He⁺ in a cavity of radius 2 and in an electric field of 0.25, m = 1: finding a lower bound with a short, complete proof

An electron moves at distance r from a nucleus of charge 2 fixed at the origin. An electric field of 0.25 is parallel to z. A hard wall confines it to r ≤ 2. E is the lowest level with angular momentum 1 about the z axis. In atomic units
  H = −∇²/2 + V, with V = z/4 − 2/r.
A large variational calculation gives a computed E, which guides the searches but is not used in the proofs. The task is to prove a lower bound without a basis set, and to find an upper bound.

The configurations are |z| ≤ r with r ≤ 2. The lowest state is unique and has no nodes beyond those that its symmetry forces, so it is χ times a function of r and z, where χ = x + iy. As ∇²χ = 0, ∇²(χf) = χΔf, where Δf = ∇²f + 2∇χ·∇f/χ. Then
  |∇r|² = 1, |∇z|² = 1, ∇r·∇z = z/r, Δr = 4/r, Δz = 0.

The local energy of φ = χ exp(−S) is
  W = Hφ/φ = V + ΔS/2 − |∇S|²/2.
For any state ψ of this form, integration by parts gives ⟨ψ|H − W|ψ⟩ = ∫|∇ψ − ψ∇φ/φ|²/2 ≥ 0, so E ≥ inf W (Barta's inequality). Here S must be finite inside the region. It may have cusps, but no kink across a surface, which would add a delta function to W. To be checked by hand, the proof must be short, so allow at most 25 terms in the numerator of W minus a constant, as one fraction in r and z. Limits are for ε → 0⁺. Proved bounds are rounded outwards.

A beam search adds simple terms to S one at a time, within that limit, with constants sized from the variational calculation. At each step it keeps up to three forms of S, judged by their gap to the computed E and the length of the numerator, and in all it tries about 90. The steps below retrace the start of the winning form, and show in hindsight that all but the last fall short of the final bound. Each new term is compared with others that are picked afterwards, from those that do clearly worse, or from the best few of those that are too long for the search.

Start with S = αr + βz + γ ln(2 − r), for which
  W = 2(α − 1)/r − β²/2 + z/4 − 2γ/(r(2 − r)) − γ/(2(2 − r)²) − (α − γ/(2 − r))²/2 − βz(α − γ/(2 − r))/r.
A search over simple configurations finds a few that bound inf W from above.
  At r = 2 − ε, z = −ε (at the wall, at 90° to +z), ε²W tends to C₁ = −γ²/2 − γ/2, which must not be negative.
  At r = 1, z = 0 (at 90° to +z), W is W₁ = −α²/2 + αγ − β²/2 − γ²/2 + 2α − 5γ/2 − 2.
  At r = 1.5, z = −1 (at 132° to +z), W is W₂ = −α²/2 + 2αβ/3 + 2αγ − β²/2 − 4βγ/3 − 2γ² + 4α/3 − 14γ/3 − 19/12.
So inf W ≤ 7W₁/8 + W₂/8 + C₁ = −α²/2 + αβ/12 + 9αγ/8 − β²/2 − βγ/6 − 19γ²/16 + 23α/12 − 157γ/48 − 187/96, which is concave. Whatever the coefficients, that is at most 0.477.

Some candidates for a term δf, with all the coefficients optimized (computed):
  f | terms in the numerator | best δ | inf W
  z/(0.5 + r²) | 31 | no gain (meaning under about 1% of what is left to gain)
  r² | 10 | 0.092 | 0.522
  r²z² | 25 | 0.0047 | 0.446
  z/(0.5 + r) | 21 | no gain
  z³ | 17 | no gain
  z²/(1 + r²) | 44 | no gain
  ln(0.5 + r + z) | 21 | no gain
The winning form has f = r², for which Δf = 10, so that S = αr + βz + γ ln(2 − r) + δr².
The winning form has two more terms, r³z and rz, which raise inf W to about 0.544 (computed). But no short proof is found beyond this step, so stop here.
This step's optimum has α ≈ 0.523, β ≈ 0.149, γ ≈ −0.991 and δ ≈ 0.0921. To leave room to round the coefficients, aim for E ≥ 0.52. No short proof of that is found, so settle for E ≥ 0.5.

Round the coefficients to fractions one at a time, optimizing the rest again. Repeat with larger denominators, and keep the shortest proof found. With S = 8r/15 + 3z/20 − 29 ln(2 − r)/30 + r²/10,
  ∂S/∂r = 8/15 + r/5 + 29/(30(2 − r)) = (61 − 4r − 6r²)/(30(2 − r))
  ∂S/∂z = 3/20
  ΔS = 32/(15r) + 1 + 58/(15r(2 − r)) + 29/(30(2 − r)²)
Multiply W − 0.5 by D = 7200r(2 − r)², which is positive, one part at a time:
  D(V − 0.5) = −57600 + 43200r + 7200rz − 3600r³ − 7200r²z + 1800r³z
  DΔS/2 = 58560 − 26760r − 6720r² + 3600r³
  D|∇S|²/2 = 4r(61 − 4r − 6r²)² + 36z(2 − r)(61 − 4r − 6r²) + 81r(2 − r)²
    = 15208r + 4392z − 2276r² − 2484rz − 2783r³ − 288r²z + 192r⁴ + 216r³z + 144r⁵
  N = D(W − 0.5) = 960 + 1232r − 4392z − 4444r² + 9684rz + 2783r³ − 6912r²z − 192r⁴ + 1584r³z − 144r⁵
Put r = 2v and z = 2v − 4vw, with 0 ≤ v ≤ 1 and 0 ≤ w ≤ 1. Then
  N = 960 − 6320v + 20960v² + 17568vw − 33032v³ − 77472v²w + 22272v⁴ + 110592v³w − 4608v⁵ − 50688v⁴w
    = 5v(1 − v)(2v + 281w + 8v²)(5 − 8v)²/2 + 70(1 − v)(3 − 8v + 5v²)² + 232v²(1 − w)(4 − 5v)² + 36(1 − v)²(3 − 8v + 5v²)² + 7v²(1 − v) + 2(1 − v)²(3 + 29v + 61v² + 11v³ + 190v⁴) + 11vw/2 + 5v²w/2 + 152v³w + 72v⁴w
In the final forms, every term is a product of squares and of factors that are nonnegative in the allowed ranges, so W ≥ 0.5 everywhere, and E ≥ 0.5.

For an upper bound, try ψ = χP, with P equal to (2 − r) times a polynomial. With the parameters optimized (computed), a constant polynomial gives 0.8750. Add up to three more terms, one at a time, for as long as each closes at least 5% of the gap to the computed E and leaves the working short.
For the first of them, eight candidates are tried. The best, and a few of those that do clearly worse, would give:
  z: 0.8652
  r: 0.5787
  rz: 0.8687
  r²: 0.6075
  rz²: 0.8122
Keep r.
The other seven are tried for the next term, and are listed in the same way:
  r²: 0.5741
  z: 0.5722
  rz: 0.5747
Keep z.
The other six are tried for the next term, and are listed in the same way:
  rz²: 0.5719
  r²: 0.5678
  z²: 0.5721
Keep r².

Take S = 0 and P = (2 − r)(26 − 14r − z + 2r²). By the variational principle E ≤ ⟨WP² + |∇P|²/2⟩/⟨P²⟩, where ⟨X⟩ is the mean of X with weight |χ|². Here
  W = V + ΔS/2 − |∇S|²/2 = z/4 − 2/r
  P² = 2704 − 5616r − 208z + 4788r² + 320rz + 4z² − 2152r³ − 180r²z − 4rz² + 540r⁴ + 44r³z + r²z² − 72r⁵ − 4r⁴z + 4r⁶
  |∇P|²/2 = 1460 + 108z/r − 1946r − 2z²/r − 180z + 1945r²/2 + 84rz + 3z²/2 − 216r³ − 12r²z + 18r⁴
Averaged over directions with weight |χ|², z → 0, z² → r²/5 and z³ → 0. The radial integral has the weight r⁴, with r from 0 to 2. Every integrand is then a polynomial.
With the exact means, ⟨P²⟩ ≈ 28.4271 and ⟨WP² + |∇P|²/2⟩ ≈ 16.1437, which proves E ≤ 0.5679.

Together, 0.5 ≤ E ≤ 0.5679, a window of 0.0679.